Closed-walk bounds for the Kitaev model on the bond-decorated square-octagon lattice, K = (3, 2)

Spins 1/2, with their three Pauli matrices Γ, sit on the infinite square-octagon lattice with an extra site on every bond. Its 2D cell has ten sites (A1 to A4, B1 to B4, C1, C2), and C1(0,1) is C1 shifted by (0,1) cells. Each cell's twelve bonds form two symmetry classes:
class 1, K₁ = 3: A1–B1, A1–B2, A2–B1, A2–B3, A3–B3, A3–B4, A4–B2, A4–B4 (making octagons)
class 2, K₂ = 2: A1–C1, A2–C2, A3–C1(0,1), A4–C2(1,0) (making three-site paths)
A site uses a different Γ for each of its bonds in H = Σ K ΓᵢΓⱼ. Bound the ground-state energy per site, e, without assuming a flux sector.

Bounds are rounded outwards (lower ones down, upper ones up). Gaps come from the printed bounds.

Kitaev's mapping turns H into free Majorana fermions with conserved bond signs uᵢⱼ = −uⱼᵢ = ±1. For the best signs, e = −⟨|ε|⟩/2, averaged over the eigenvalues ε of Mᵢⱼ = iKuᵢⱼ. Row sums show |ε| ≤ 8. The moments μₙ = ⟨εⁿ⟩ count closed walks, and odd loops cancel against their reverses. Let w₁ be the mean product of iu around these loops, from −1 (π flux) to 1:
w₁: A1–B1–A2–B3–A3–B4–A4–B2, one octagon a cell
With ΣK² = 22 at A1, 18 at B1 and 8 at C1,
  μ₂ = 88/5
  μ₄ = 2648/5
  μ₆ = 89584/5
  μ₈ = 3204632/5 + (52488/5)w₁
  μ₁₀ = 118423888/5 + 1154736w₁
  μ₁₂ = 4471263344/5 + (411610896/5)w₁

Per cell, M maps the amplitudes of six B and C sites onto only four A sites, so 1/5 of the modes are zero in every sector. Leaving those out makes μ₀ = 4/5. Cauchy–Schwarz gives e ≥ −√(μ₀μ₂)/2 ≥ −1.8762. An even polynomial that touches t = |ε| from above at 3 and 6 uses more:
  32076 + 6075t² − 108t⁴ + t⁶ − 26244t = (t − 3)²(t − 6)²(99 + 18t + t²) ≥ 0.
Averaging gives 26244⟨|ε|⟩ ≤ 466504/5 for any flux. So e ≥ −58313/32805 > −1.7776.

For a trial sector, take u = 1 along each bond as listed, but −1 on A4–B4, repeated in every cell. Then w₁ = −1, and this sector has μ₄ = 2648/5 and μ₆ = 89584/5. Hölder's inequality gives e ≤ −√(μ₂³/μ₄)/2 ≤ −1.6042, and polynomials under |ε| of degree 8, 12, 16, 20 and 60 give −1.7546, −1.7690, −1.7738, −1.7740 and −1.7740. An uncertified band sum is −1.7741.

Any even polynomial above |ε| on [0, 8] bounds e from below once every loop is given its worst flux. A linear program picks one of each degree, and Sturm's theorem checks it. The last two columns describe the uncertified optimum, and unlike the others use that two loops' signs can fix a third's.
degree | loop types | e ≥ | relative gap to −1.7740 | touches at t | w₁
2 | 0 | −1.8762 | 5.8% | 4.7 | –
4 | 0 | −1.8246 | 2.9% | 4.2, 8.0 | –
6 | 0 | −1.7775 | 0.20% | 2.9, 5.9 | –
8 | 1 | −1.7764 | 0.14% | 2.9, 5.9, 8.0 | −1
10 | 1 | −1.7748 | 0.045% | 2.8, 4.7, 6.0 | −1
12 | 1 | −1.7746 | 0.034% | 2.7, 4.4, 6.0, 8.0 | −1
14 | 1 | −1.7741 | 0.0056% | 2.5, 3.4, 5.7, 6.1 | −1
16 | 2 | −1.7741 | 0.0056% | 2.5, 3.4, 5.7, 6.1, 8.0 | −1
18 | 2 | −1.7741 | 0.0056% | 2.5, 3.4, 4.7, 5.7, 6.2 | −1
20 | 4 | −1.7741 | 0.0056% | 2.5, 3.3, 3.4, 4.3, 5.7, 6.2 | −1

The best lower bound is the table's entry for degree 14, from a separate polynomial that isn't printed. So −1.7741 ≤ e ≤ −1.7740. At degree 20, and using that two loops' signs can fix a third's, w₁ ≥ −0.98 would force e ≥ −1.7739, so over 99% of those octagons have π flux.